Free energy of the spin-½ XXZ model on the honeycomb lattice at T = 8

The infinite honeycomb lattice has sites A and B in each cell (x,y). The bonds are A–B, A–B(−1,0), A–B(0,−1) and their translates, where a bare letter means cell 0. Each site has Pauli matrices X, Y, Z, and H is the sum of −XᵢXⱼ − YᵢYⱼ − 4 ZᵢZⱼ over bonds. Bound f = −T ln tr e^(−H/T) per site.

Bounds are rounded outwards (lower ones down, upper ones up). Gaps and their scale Δ come from the printed numbers, and Δ is rounded up.

Cover the lattice with copies of a tile of N sites. The product of their Gibbs states gives Nf ≤ −T ln tr e^(−H_tile/T) + ⟨cut bonds⟩ (Gibbs–Bogoliubov). For a lower bound, put bonds related by H's symmetries in one class, and divide each coupling in the tile by the share of its class that the tiles keep. H is then the mean of that tiling's symmetric images, and as f is concave in H, Nf is at least the scaled tile's free energy.

The tile 1 = A, 2 = B has these levels, with Sᶻ = ΣZᵢ/2.
Sᶻ = 0: on ↑↓, ↓↑, [4, −2; −2, 4] gives 2, 6
Sᶻ = ±1: −4
The trace is 2e^(1/2) + e^(−1/4) + e^(−3/4) ≈ 4.5486, and the cut bonds average zero, so f ≤ −6.0592. Scaling 1–2 by 3 makes the trace 2e^(3/2) + e^(−3/4) + e^(−9/4) ≈ 9.5411, so f ≥ −9.0225.

The tile 1 = B(0,−1), 2 = A, 3 = B, 4 = A(0,1), repeated by (1,0) and (0,2), has these levels.
Sᶻ = 0: on ↑↑↓↓, ↑↓↑↓, ↑↓↓↑, ↓↑↑↓, ↓↑↓↑, ↓↓↑↑, [−4, −2, 0, 0, 0, 0; −2, 12, −2, −2, 0, 0; 0, −2, 4, 0, −2, 0; 0, −2, 0, 4, −2, 0; 0, 0, −2, −2, 12, −2; 0, 0, 0, 0, −2, −4] gives −4.279, 4 − 2√17, 2.430, 4, 4 + 2√17, 13.849
Sᶻ = ±1: on ↑↑↑↓, ↑↑↓↑, ↑↓↑↑, ↓↑↑↑, [−4, −2, 0, 0; −2, 4, −2, 0; 0, −2, 4, −2; 0, 0, −2, −4] gives −1 − √13, 1 − √29, −1 + √13, 1 + √29
Sᶻ = ±2: −12
With them unrounded, the trace is 2e^(3/2) + 2e^(0.58) + 2e^(0.55) + e^(0.53) + e^(0.53) + … ≈ 23.47, so f ≤ −6.3114. Scaling 1–2, 2–3, 3–4 by 2 makes the trace 2e^(3) + 2e^(1.15) + 2e^(1.10) + e^(1.07) + e^(1.06) + … ≈ 60.726, so f ≥ −8.2128.

The tile 1 = B, 2 = A(1,0), 3 = B(1,0), 4 = A(0,1), 5 = B(0,1), 6 = A(1,1), repeated by (3,0) and (1,1), has these levels.
Sᶻ = 0: −8.670, −1 − √57 (×2), 1 − √89 (×2), −8.407, 3.522, 4, 6 (×2), −1 + √57 (×2), 10 (×2), 1 + √89 (×2), 10.634, 12, 25.148, 25.773
Sᶻ = ±1: −9.054, −2√19 (×2), −8.254 (×2), −8, 3.023, 5.318 (×2), 8, 2√19 (×2), 10.936 (×2), 14.032
Sᶻ = ±2: on ↑↑↑↑↑↓, ↑↑↑↑↓↑, ↑↑↑↓↑↑, ↑↑↓↑↑↑, ↑↓↑↑↑↑, ↓↑↑↑↑↑, [−8, −2, 0, −2, 0, 0; −2, −8, −2, 0, 0, 0; 0, −2, −8, 0, 0, −2; −2, 0, 0, −8, −2, 0; 0, 0, 0, −2, −8, −2; 0, 0, −2, 0, −2, −8] gives −12, −10 (×2), −6 (×2), −4
Sᶻ = ±3: −24
With them unrounded, the trace is 2e^(3) + 2e^(3/2) + 4e^(5/4) + 2e^(1.13) + 4e^(1.09) + … ≈ 138.635, so f ≤ −6.5757. Scaling 1–2, 2–3, 1–4, 4–5, 3–6, 5–6 by 3/2 makes the trace 2e^(9/2) + 2e^(9/4) + 4e^(15/8) + 2e^(1.70) + 4e^(1.63) + … ≈ 338.0, so f ≥ −7.7641.

These are the bounds from the most compact tiles found, with times that leave out that search.
N | bonds kept | f ≥ | f ≤ | time
2 | 1 of 3 | −9.0225 | −6.0592 | <0.01 s
4 | 3 of 6 | −8.2128 | −6.3114 | 0.01 s
6 | 6 of 9 | −7.7641 | −6.5757 | 0.02 s
10 | 11 of 15 | −7.5885 | −6.6777 | 0.2 s

Now order the sites by y, then x, then letter. Give each a shield, a few earlier sites, and let h be its bonds to earlier sites. By strong subadditivity, f is at least the mean over sites of ⟨h⟩ − T[S(site and shield) − S(shield)]. Each term alone is at least −T ln λmax(R), where R is e^(−h/T) traced over the site.
A has the earlier neighbours B(−1,0), B(0,−1), and R has eigenvalues 2.000, 2.093, 3.120 (×2). Its shield then grows by B(1,−1), B(2,−1), B(3,−1).
B has the earlier neighbour A, and R = 2.274. Its shield then grows by B(1,−1), B(−1,0), B(2,−1), B(3,−1).
So −4 ln(3.120 × 2.274) gives f ≥ −7.84. The Markov entropy decomposition instead minimizes that mean over density matrices that agree wherever their images under H's symmetries overlap, with shields grown to k sites. Its gap to the best tiling's f ≤ −6.6777 is given relative to Δ = 1.60, the most that the best lower bound lets f lie below −T ln 2.
k | unknown averages | f ≥ | gap/Δ | time
1 | 4 | −7.6498 | 61% | 0.1 s
2 | 6 | −7.4090 | 46% | 0.1 s
3 | 19 | −7.2403 | 35% | 0.2 s
4 | 102 | −7.1458 | 29% | 0.5 s
5 | 455 | −7.1373 | 29% | 3 s

These are some uncertified averages in the density matrices that attain those bounds, with a dash where none of them holds the sites.
average | k = 1 | k = 2 | k = 5
⟨XX⟩ on A, B | 0.032 | 0.035 | 0.049
⟨ZZ⟩ on A, B | 0.624 | 0.601 | 0.513
⟨ZZ⟩ on B(−1,0), B(0,−1) | 0.978 | 0.600 | 0.321
⟨ZZ⟩ on A, B(1,−1) | – | 0.983 | 0.296

For comparison, the high-temperature series −T ln 2 − (27/2)T⁻¹ + 6T⁻² + (261/4)T⁻³ is no bound. It is set beside the bounds on f here.
T | k = 4 ≥ | tiles ≤ | series
32 | −22.596 | −22.484 | −22.595
16 | −11.904 | −11.684 | −11.895
8 | −7.146 | −6.677 | −7.011
4 | −6.026 | −4.855 | −4.753
2 | −6.001 | −4.540 | 1.520